The mixture A₅B₂C₂ in a one-dimensional trap, with contact forces

Five bosons A of mass 1, two bosons B of mass 2 and two bosons C of mass 1 move in ℝ, each with p²/2m + ½mx² (ħ = ω = 1). A pair at distance r has V = −0.5δ(r) for AA, V = −0.25δ(r) for AB, V = δ(r) for AC, V = 0.25δ(r) for BB, V = −δ(r) for BC and V = −0.5δ(r) for CC. E is the ground-state energy.

Bounds, including those on the pairs' levels, are rounded outwards (lower ones down, upper ones up). The gap and percentages come from the printed numbers.

The total mass is 5 + 4 + 2 = 11. Post's identity makes H − 1/2 a sum of pair terms ½wp² + ½kr² + V, with k = mm′/11 and w = (m + m′)²/(11mm′). For gδ(r) the lowest level is η√(wk), where 2Γ(¾ − η/2)/Γ(¼ − η/2) = −γ and γ = g/(w³k)^¼.
pair | number | k | w | √(wk) | γ | η | level ≥
AA | 10 | 1/11 | 4/11 | 0.1818 | −1.94454 | −1.8301 | −0.3328
AB | 10 | 2/11 | 9/22 | 0.2727 | −0.7485 | −0.0701 | −0.0192
AC | 10 | 1/11 | 4/11 | 0.1818 | 3.889 | 1.2473 | 0.2267
BB | 1 | 4/11 | 4/11 | 0.36364 | 0.6875 | 0.80029 | 0.2910
BC | 4 | 2/11 | 9/22 | 0.27273 | −2.99382 | −4.45414 | −1.2148
CC | 1 | 1/11 | 4/11 | 0.1818 | −1.94454 | −1.8301 | −0.3328
So E ≥ 0.5 − 10 × 0.3328 − 10 × 0.0192 + 10 × 0.2267 + 0.2910 − 4 × 1.2148 − 0.3328 = −5.6540.

The internal kinetic energy of A₅, B₂ and C₂ can be reshared, since any normalized mix of pᵢ − P/N, pⱼ − P′/N′ and two species' relative momentum is conjugate to r, with P and P′ their total momenta. A share s from N bosons of total mass M gives like pairs w = 4s/M, and n unlike pairs √w = Σ√(s(N − 1)²/Mn) + √((M + M′)²/11MM′n). A gives 0.71 (was 5/11) to AA, 0.22 (was 4/11) to AB and 0.07 (was 2/11) to AC; B gives 0.206 (was 5/11) to AB, 0.054 (was 4/11) to BB and 0.74 (was 2/11) to BC; C gives 0.064 (was 5/11) to AC, 0.723 (was 4/11) to BC and 0.213 (was 2/11) to CC (0.16 s to optimize).
pair | w, rounded down | √(wk) | γ | η | level ≥
AA | 0.71 × 4/5 ≥ 0.56800 | 0.2272 | −1.39174 | −0.8654 | −0.1967
AB | [√(0.22 × 8/25) + √(0.206 × 1/40) + √(81/2200)]² ≥ 0.27981 | 0.2256 | −0.9951 | −0.3367 | −0.0760
AC | [√(0.07 × 8/25) + √(0.064 × 1/20) + √(49/1100)]² ≥ 0.17413 | 0.1258 | 6.756 | 1.3443 | 0.1691
BB | 0.054 × 1 ≥ 0.054000 | 0.14013 | 2.8739 | 1.17842 | 0.1651
BC | [√(0.74 × 1/16) + √(0.723 × 1/8) + √(9/88)]² ≥ 0.69803 | 0.35625 | −2.005327 | −1.95329 | −0.6959
CC | 0.213 × 2 ≥ 0.42600 | 0.19679 | −1.726875 | −1.41715 | −0.2789
Now E ≥ 0.5 − 10 × 0.1967 − 10 × 0.0760 + 10 × 0.1691 + 0.1651 − 4 × 0.6959 − 0.2789 = −3.4334.

From above take exp(−½Σar²), with a = 0.29 for AA, 0.24 for AB, −0.051 for AC, 0.27 for BB, 0.45 for BC and 0.31 for CC. A pair has ⟨r²⟩ = (1/2)R and ⟨δ⟩ = 1/√(πR), where R is its resistance in a network of conductances a. Modes within A have stiffness 5 × 0.29 + 2 × 0.24 − 2 × 0.051 = 1.828, within B have stiffness 5 × 0.24 + 2 × 0.27 + 2 × 0.45 = 2.64 and within C have stiffness −5 × 0.051 + 2 × 0.45 + 2 × 0.31 = 1.265. Energies are rounded up.
pair | R | (1/4)a(1/m + 1/m′) | (1/4)kR | ⟨V⟩ | all such pairs
AA | 2/1.828 ≈ 1.0941 | 0.1450 | 0.0249 | −0.2696 | −0.9970
AB | (4/5)/1.828 + (1/2)/2.64 + 1/1.688 ≈ 1.219 | 0.0900 | 0.0555 | −0.1277 | 0.1780
AC | (4/5)/1.828 + (1/2)/1.265 + 1/0.5186 ≈ 2.761 | −0.0255 | 0.0628 | 0.3396 | 3.7690
BB | 2/2.64 ≈ 0.7576 | 0.0675 | 0.0689 | 0.1621 | 0.2985
BC | (1/2)/2.64 + (1/2)/1.265 + 1/1.1524 ≈ 1.4524 | 0.1688 | 0.0661 | −0.4681 | −0.9328
CC | 2/1.265 ≈ 1.581 | 0.1550 | 0.0360 | −0.2243 | −0.0333
With the centre of mass, E ≤ 2.7824.

So −3.4334 ≤ E ≤ 2.7824. The gap 6.2158 is 65% of the trial state's Σ|⟨V⟩| = 9.63, and resharing closed 26% of Post's. Gaussians of the unrounded widths overshoot the reshared levels by totals of 0.8179 for AA, 0.6117 for AB, 2.4906 for AC, 0.0837 for BB, 1.6562 for BC and 0.1580 for CC, leaving 0.3977 for the trial state's extra kinetic energy and rounding. Attraction wins, as E is below the free 4.5.

Changing only AB gives:
V for AB | A's share to AB | Post | reshared | upper
0.25δ(r) | 0.068 | −3.226 | −0.385 | 4.815
−0.125δ(r) | 0.128 | −4.767 | −2.209 | 3.371
−0.5δ(r) | 0.373 | −8.266 | −6.380 | 1.267